Density-matrix bounds for thionitrous acid (HSNO) as the N–S bond stretches, (8e, 8o)

The model geometry is planar Cs, with these bond lengths in Å: N–S 1.87; N–O 1.16; S–H 1.35. Angles: O–N–S 116°, H–S–N 90°. Dihedral: H–S–N–O 180°. From there N–S is set to r = 1.6, 1.87, 2.2, 2.7, 3.2, 3.7 and 4.7 Å, the pieces moving rigidly. At each point H is the Coulomb Hamiltonian of 8 electrons in the 8 natural orbitals of a ¹A′ CASSCF/cc-pVDZ solution, with 12 inner orbitals (10 a′, 2 a″) kept full. This finite model is defined by its integrals in double precision, and its lower bounds say nothing about the continuum.

Orbitals at 1.87 Å (Cs labels; main atomic weights):
1 (a′): σ(N–O, S–H); S 3p 37%, H 1s 27%, O 2p 18%
2 (a′): σ(N–O, S–H); O 2p 37%, N 2p 26%, S 3p 18%
3 (a′): σ(N–S); N 2p 51%, S 3p 46%
4 (a″): π(N–O); O 2p 58%, N 2p 40%
5 (a″): π*(N–O); N 2p 55%, O 2p 40%
6 (a′): σ*(N–S); S 3p 45%, N 2p 36%
7 (a′): σ*(N–O, S–H); H 1s 23%, N 2p 21%, O 2p 18%
8 (a′): σ*(N–O, S–H); H 1s 28%, S 3p 23%, N 2p 17%

E(r) is H's lowest singlet eigenvalue, in millihartree (mEh) from −527.325 hartree. The correlation energy will mean its depth below the restricted Hartree–Fock solution of H that is reached from Φ, the closed-shell determinant of these orbitals with most weight in that state. How do the lower bounds hold up along this path, and do MP2 or coupled cluster fall below them?

Energy bounds are rounded outwards (lower ones down, upper ones up), and MP2, CCSD and CCSD(T) energies towards E. The bounds' gaps, and the percentages that follow, come from the printed numbers.

⟨H⟩ is linear in the one- and two-electron density matrices (the moments), so its minimum under conditions that every state obeys is a lower bound, here certified in interval arithmetic. The minimizing moments are called the optimum. With annihilators a, occupations n = a†a and their total N, ⟨B†B⟩ ≥ 0 for any linear combination B of monomials aa (D), a†a† (Q) or a†a (G). For aaa (T1) or a†aa (T2), the three-electron terms cancel in ⟨B†B + BB†⟩ ≥ 0. The moments are spin-invariant, and obey the sum rules ⟨X(N − 8)⟩ = ⟨XS_z⟩ = 0 for X = 1 or a†a.

Full CI gives the trial state Ψ (¹A′), which is numerically exact, so the gaps below are the lower bounds' own slack.
r | natural occupations | weight of Φ | correlation energy | E ≤
1.6 Å | 1.98 1.98 1.97 1.93 0.07 0.03 0.02 0.02 | 0.93 | 125 | −112.327
1.87 Å | 1.98 1.98 1.95 1.92 0.08 0.05 0.02 0.02 | 0.91 | 139 | −138.458
2.2 Å | 1.98 1.98 1.92 1.82 0.18 0.08 0.02 0.02 | 0.85 | 158 | −134.095
2.7 Å | 1.98 1.98 1.92 1.53 0.47 0.08 0.02 0.02 | 0.72 | 198 | −122.621
3.2 Å | 1.98 1.97 1.92 1.29 0.71 0.08 0.03 0.02 | 0.60 | 237 | −116.562
3.7 Å | 1.98 1.97 1.93 1.14 0.86 0.07 0.03 0.02 | 0.53 | 268 | −114.365
4.7 Å | 1.98 1.97 1.93 1.03 0.97 0.07 0.03 0.02 | 0.48 | 303 | −113.327

Lower bounds, with each gap as a share of the correlation energy:
r | DQ | DQG | DQG+T1 | DQG+T1+T2
1.6 Å | −592 (384%) | −119.75 (5.9%) | −114.74 (1.9%) | −112.665 (0.27%)
1.87 Å | −887 (539%) | −146.46 (5.8%) | −141.09 (1.9%) | −138.885 (0.31%)
2.2 Å | −1141 (637%) | −141.86 (4.9%) | −136.59 (1.6%) | −134.472 (0.24%)
2.7 Å | −1329 (609%) | −129.61 (3.5%) | −124.83 (1.1%) | −122.899 (0.14%)
3.2 Å | −1455 (565%) | −122.80 (2.6%) | −118.464 (0.80%) | −116.809 (0.10%)
3.7 Å | −1555 (538%) | −120.18 (2.2%) | −116.023 (0.62%) | −114.624 (0.097%)
4.7 Å | −1705 (525%) | −118.90 (1.8%) | −114.732 (0.46%) | −113.595 (0.088%)
mean seconds | 0.2 | 0.3 | 0.8 | 6.0

Next is the DQG optimum, uncertified. An eigenvalue is the least value of a condition's mean square over B with coefficients of norm 1 (– if above −10⁻⁵).
r | DQG gap | largest difference from Ψ's occupations | T1 eigenvalue | T2 eigenvalue | gap closed by T1
1.6 Å | 7.423 | 0.0075 | −0.0051 | −0.013 | 67%
1.87 Å | 8.002 | 0.0093 | −0.0066 | −0.010 | 67%
2.2 Å | 7.765 | 0.012 | −0.0099 | −0.016 | 68%
2.7 Å | 6.989 | 0.014 | −0.015 | −0.021 | 68%
3.2 Å | 6.238 | 0.014 | −0.017 | −0.023 | 70%
3.7 Å | 5.815 | 0.014 | −0.017 | −0.024 | 71%
4.7 Å | 5.573 | 0.013 | −0.017 | −0.025 | 75%

At 1.87 Å, where the DQG gap is largest in mEh, Ψ has the leading weights |22220000⟩ 0.915, |22202000⟩ 0.029, |22020200⟩ 0.022 (digits are occupations of that point's natural orbitals, in order). The DQG optimum violates T1, for example on orbitals 3 [σ(N–S)], 4 [π(N–O)], 5 [π*(N–O)] and 6 [σ*(N–S)]. Take B₁ = a₆↓a₆↑a₄↑ and B₂ = a₆↑a₅↓a₃↑ (braces are anticommutators).
rounded mean of | Ψ | DQG
{B₁†, B₁} = n₄↑n₆↑n₆↓ + (1−n₄↑)(1−n₆↑)(1−n₆↓) = 1 − n₄↑ − n₆↑ − n₆↓ + n₄↑n₆↑ + n₄↑n₆↓ + n₆↑n₆↓ | 0.0581 | 0.0601
{B₂†, B₂} = n₃↑n₅↓n₆↑ + (1−n₃↑)(1−n₅↓)(1−n₆↑) | 0.0015 | −0.0005
{B₁†, B₂} = −[n₆↑ + (1−n₆↑)]a†₄↑a†₆↓a₅↓a₃↑ = −a†₄↑a†₆↓a₅↓a₃↑ | −0.0063 | −0.0142
The last column's −0.0005 for B₂ is already impossible, and the cross term makes it worse. For B = B₁ + 3B₂, ⟨B†B + BB†⟩ = 0.0601 − 9×0.0005 − 6×0.0142 = −0.0296, against 0.0338 in Ψ. Alone, this 2×2 block gives E ≥ −146.21, closing 3.1% of the gap.

That optimum also violates T2, for example on orbitals 3 [σ(N–S)], 4 [π(N–O)], 5 [π*(N–O)] and 6 [σ*(N–S)]. Take B₁ = a†₃↓a₆↓a₄↑ and B₂ = a†₃↓a₅↓a₃↑.
rounded mean of | Ψ | DQG
{B₁†, B₁} = (1−n₃↓)n₄↑n₆↓ + n₃↓(1−n₄↑)(1−n₆↓) = n₃↓ − n₃↓n₄↑ − n₃↓n₆↓ + n₄↑n₆↓ | 0.0593 | 0.0591
{B₂†, B₂} = n₃↑(1−n₃↓)n₅↓ + (1−n₃↑)n₃↓(1−n₅↓) | 0.0023 | −0.0004
{B₁†, B₂} = [(1−n₃↓) + n₃↓]a†₄↑a†₆↓a₅↓a₃↑ = a†₄↑a†₆↓a₅↓a₃↑ | 0.0063 | 0.0142
The last column's −0.0004 for B₂ is already impossible, and the cross term makes it worse. For B = B₁ − 3B₂, ⟨B†B + BB†⟩ = 0.0591 − 9×0.0004 − 6×0.0142 = −0.0297, against 0.0422 in Ψ. Alone, this 2×2 block gives E ≥ −146.31, closing 1.9% of the gap.

At 4.7 Å, Ψ has the leading weights |22220000⟩ 0.481, |22202000⟩ 0.457, |22020200⟩ 0.015. The DQG optimum violates T2, for example on orbitals 3 [π(N–O)], 4 [σ(N–S)], 5 [σ*(N–S)] and 6 [π*(N–O)]. Take B₁ = a†₅↓a₆↑a₃↑ and B₂ = a†₄↓a₆↑a₃↑.
rounded mean of | Ψ | DQG
{B₁†, B₁} = n₃↑(1−n₅↓)n₆↑ + (1−n₃↑)n₅↓(1−n₆↑) = n₅↓ − n₃↑n₅↓ + n₃↑n₆↑ − n₅↓n₆↑ | 0.001 | 0.002
{B₂†, B₂} = n₃↑(1−n₄↓)n₆↑ + (1−n₃↑)n₄↓(1−n₆↑) | 0.001 | −0.001
{B₁†, B₂} = −[n₃↑n₆↑ − (1−n₃↑)(1−n₆↑)]a†₄↓a₅↓ = (1 − n₃↑ − n₆↑)a†₄↓a₅↓ | 0.000 | 0.005
The last column's −0.001 for B₂ is already impossible, and the cross term makes it worse. For B = B₁ − B₂, ⟨B†B + BB†⟩ = 0.002 − 0.001 − 2×0.005 = −0.009, against 0.002 in Ψ. Alone, this 2×2 block, the better of two tried, gives E ≥ −118.84, closing 1.1% of the gap.

MP2, CCSD (iterated from the CISD amplitudes) and CCSD(T) are floating-point values for the same H, on the restricted Hartree–Fock solution that Φ relaxes to. A value below a lower bound is marked with the first rung that shows it. A ? means that the printed bounds do not decide. Unmarked values lie above E.
r | HOMO–LUMO gap (hartree) | MP2 | CCSD | CCSD(T)
1.6 Å | 0.85 | −90.3 | −111.45 | −111.80
1.87 Å | 0.78 | −112.2 | −137.47 | −137.84
2.2 Å | 0.48 | −92.9 | −133.32 | −133.63
2.7 Å | 0.30 | −58.7 | −122.10 | −122.433
3.2 Å | 0.22 | −38.8 | −116.16 | −116.583 ?
3.7 Å | 0.17 | −37.8 | −114.00 | −114.61 ?
4.7 Å | 0.12 | −74.0 | −112.95 | −113.94 < DQG+T1+T2
CCSD(T) is below this H's exact energy at 4.7 Å, by at least −113.595 − (−113.94) = 0.345 mEh (0.11% of the correlation energy).

One point's lower bound and another's upper bound enclose E(4.7 Å) − E(1.87 Å), which the trial energies put at 25.131.
conditions | at least | at most | width over that
DQG | −118.90 − (−138.458) = 19.558 | −113.327 − (−146.46) = 33.133 | 54%
DQG+T1 | −114.732 − (−138.458) = 23.726 | −113.327 − (−141.09) = 27.763 | 16%
DQG+T1+T2 | −113.595 − (−138.458) = 24.863 | −113.327 − (−138.885) = 25.558 | 2.8%
DQG+T1 proves that 1.87 Å is the lowest of these points in this orbital space, whereas DQG cannot rule out 2.2 Å.